A two-electron GaSb quantum dot in a magnetic field

Two electrons move in a continuous plane with ħω₀ = 2 meV of parabolic confinement and a perpendicular field of 0.7 T. GaSb is modelled by one band with m* = 0.041, dielectric constant 15.7 and |g*| = 9, taking 1 hartree = 27211.4 meV and μ_B = 0.057884 meV/T as exact. Is the ground state a singlet or a triplet?

Bounds on ε, on energies and on the fields at which levels change order are rounded outwards (lower ones down, upper ones up). Percentages come from the printed bounds.

In meV, ½ħω_c = 0.057884 × 0.7/0.041 = 0.988263, ħω = √(2² + 0.988263²) = 2.23084, and the effective hartree is 27211.4 × 0.041/15.7² = 4.52622. So the relative motion is p² + r²/4 + λ/r with λ = √(4.52622/2.23084) = 1.42441. If λ/r raises its lowest level of angular momentum m by ε, the energy is 2.23084(2 + m + ε) − 0.988263m, less 9 × 0.057884 × 0.7 = 0.36467 for the triplets of odd m. Only m ≥ 0 can win.

In the free state, Bazley gives ε ≥ min(λ/⟨r⟩, 2), and first order ε ≤ λ⟨r⟩/(2m + 1). The tangent 1/r ≥ 3/2a − r²/2a³ leaves an oscillator.
m | ⟨r⟩ | Bazley | a | tangent | first order
0 | √(π/2) | 1.136 | 1.7 | 1.25683 + 1(√0.42015 − 1), so 0.905 | 1.786
1 | (3/2)√(π/2) | 0.757 | 2.2 | 0.9712 + 2(√0.7325 − 1), so 0.682 | 0.893
2 | (15/8)√(π/2) | 0.606 | 2.6 | 0.8218 + 3(√0.8379 − 1), so 0.567 | 0.670

Now let f be that state times n powers of r. Rayleigh–Ritz gives upper bounds, and the inner projection λ/r ≥ λ|g⟩⟨g|r|g⟩⁻¹⟨g|, on the functions g = (free Hamiltonian − energy)f, gives lower ones.
m | at λ = 0 | simple bounds | n = 8
0 | 4.462 | [6.995, 8.446] | [7.42195, 7.42196]
1 | 5.340 | [7.028, 7.332] | [7.19890, 7.19891]
2 | 6.947 | [8.298, 8.442] | [8.39269, 8.39270]
The tangent at a = 2.9 puts m = 3 above 8.931 even with the Zeeman term, and rises by about 1.1 for each further m. So the ground state is the m = 1 triplet, with the m = 0 singlet 0.22304 to 0.22306 meV higher. Of the listed m, the simple bounds would leave m = 0 and 1 open.

The first five m have these energies at other fields, where a higher m may lie lower.
B (T) | ħω | λ | m = 0 | m = 1 | m = 2 | m = 3 | m = 4
0 | √(4 + 0²) = 2.000 | 1.504 | [6.769, 6.770] | [7.754, 7.755] | [9.366, 9.367] | [11.154, 11.155] | [13.016, 13.017]
0.175 | √(4 + 0.2471²) = 2.015 | 1.499 | [6.812, 6.813] | [7.468, 7.469] | [8.938, 8.939] | [10.402, 10.403] | [12.123, 12.124]
0.35 | √(4 + 0.4941²) = 2.060 | 1.482 | [6.940, 6.941] | [7.286, 7.287] | [8.639, 8.640] | [9.807, 9.808] | [11.416, 11.417]
1.05 | √(4 + 1.4824²) = 2.4895 | 1.348 | [8.143, 8.144] | [7.409, 7.410] | [8.523, 8.524] | [8.743, 8.744] | [10.143, 10.144]
1.4 | √(4 + 1.977²) = 2.812 | 1.269 | [9.030, 9.031] | [7.831, 7.832] | [8.923, 8.924] | [8.773, 8.774] | [10.173, 10.174]
2.1 | √(4 + 2.965²) = 3.576 | 1.125 | [11.087, 11.088] | [9.056, 9.057] | [10.218, 10.219] | [9.444, 9.445] | [10.962, 10.963]

These selected pairs of levels provably change order:
m | n | between (T) | width/upper end | time
0 and 1 | 2 | 0.5548 and 0.5642 | 1.7% | 0.25 s
0 and 1 | 3 | 0.55798 and 0.55817 | 0.034% | 0.28 s
0 and 1 | 4 | 0.55801 and 0.55803 | 0.0036% | 0.26 s
1 and 3 | 8 | 2.83107 and 2.83108 | 0.00035% | 0.24 s